The mean repulsion in the lowest S° level of three bosons on a centre of charge 6, from bounds on energies

Three identical spinless bosons of unit mass and charge −1 move around a fixed charge Z = 6. In the continuum and in atomic units, H = Σᵢ(pᵢ²/2 − 6/rᵢ) + Σᵢ<ⱼ 1/rᵢⱼ. The sector S° has L = 0 and odd parity, with multiplets at E₁ ≤ E₂ ≤ …. Enclose the mean of A = Σᵢ<ⱼ 1/rᵢⱼ in the exact state at E₁.

Bounds are rounded outwards (lower ones down, upper ones up), with the last percentage rounded down. Widths and that percentage come from the printed numbers.

Let E(s) be the lowest S° level of H + sA. Using the exact state as a trial function for it gives E(s) ≤ E₁ + s⟨A⟩. So an upper bound on E₁ and a lower bound on E(s) confine ⟨A⟩, from below if s > 0 and from above if s < 0. With 300 Gaussians exp(−Σ aᵢⱼ rᵢ·rⱼ) times u·(v × w), with u, v and w linear in the rᵢ, projected on S°, E₁ ≤ −6.6638661. That state has ⟨A⟩ = 0.89112, which isn't a bound. A separate calculation gives E₁ ≥ −6.664 and E₂ ≥ −6.530.

The free step is s = −1, where the sector begins with 2p3p4p and 2p3d4d at −7.625. It gives ⟨A⟩ ≤ 0.962. For comparison, unscreened orbitals (94.5% 2p3p4p and 5.5% 2p3d4d) have 0.1716Z = 1.030.

Smaller steps need Temple's inequality, and so a lower bound ρ on the second level of H + sA. For s > 0, A ≥ 0 lets ρ stay at −6.530. For s < 0, H + sA = (1 − |s|)H + |s|(H − A), so ρ = −6.530(1 − |s|) − 7.625|s| will do. We reoptimize the Gaussians for each s, and use the form of the inequality that weights the residual by inverse kinetic energy, in ball arithmetic. The sixth column is the width of E(s)'s enclosure divided by the size of s.
s | ρ | E(s) ≤ | E(s) ≥ | ⟨A⟩ | width per step | seconds
−0.05 | −6.585 | −6.7086019 | −6.7086194 | ≤ 0.89507 | 3.5×10⁻⁴ | 20
−0.02 | −6.552 | −6.6817173 | −6.6817333 | ≤ 0.89336 | 8.0×10⁻⁴ | 20
−0.005 | −6.536 | −6.6683235 | −6.6683388 | ≤ 0.89454 | 0.0031 | 19
−0.002 | −6.533 | −6.6656486 | −6.6656640 | ≤ 0.89895 | 0.0077 | 20
0.002 | −6.530 | −6.6620841 | −6.6620996 | ≥ 0.88325 | 0.0078 | 18
0.005 | −6.530 | −6.6594123 | −6.6594281 | ≥ 0.88760 | 0.0032 | 19
0.02 | −6.530 | −6.6460724 | −6.6460902 | ≥ 0.88879 | 8.9×10⁻⁴ | 24
0.05 | −6.530 | −6.6194902 | −6.6195137 | ≥ 0.88704 | 4.7×10⁻⁴ | 20

The best steps are 0.02 and −0.02, so 0.88879 ≤ ⟨A⟩ ≤ 0.89336, a width of 0.51% of 0.89112. At s = 0 the same inequality gives E₁ ≥ −6.6638825, a width of only 1.6×10⁻⁵. The upper bounds at s = 0 and ±0.05 bend as −0.072s², so a step costs about 0.072|s| + 1.6×10⁻⁵/|s|. That is least at |s| = 0.015, where the two sides add up to 0.0043, against the actual 0.0046.

With −6.6638825 ≤ E₁ ≤ −6.6638661, the virial theorem 2E₁ = ⟨A⟩ − 6⟨Σ1/rᵢ⟩ puts ⟨Σ1/rᵢ⟩ in [2.36942, 2.37019], against 2.542 without repulsion. By Jensen's inequality the mean distance between two bosons is at least 3/0.89336 ≥ 3.35, and the trial state's is 4.31. The unscreened 1.030 is at least 15% too high.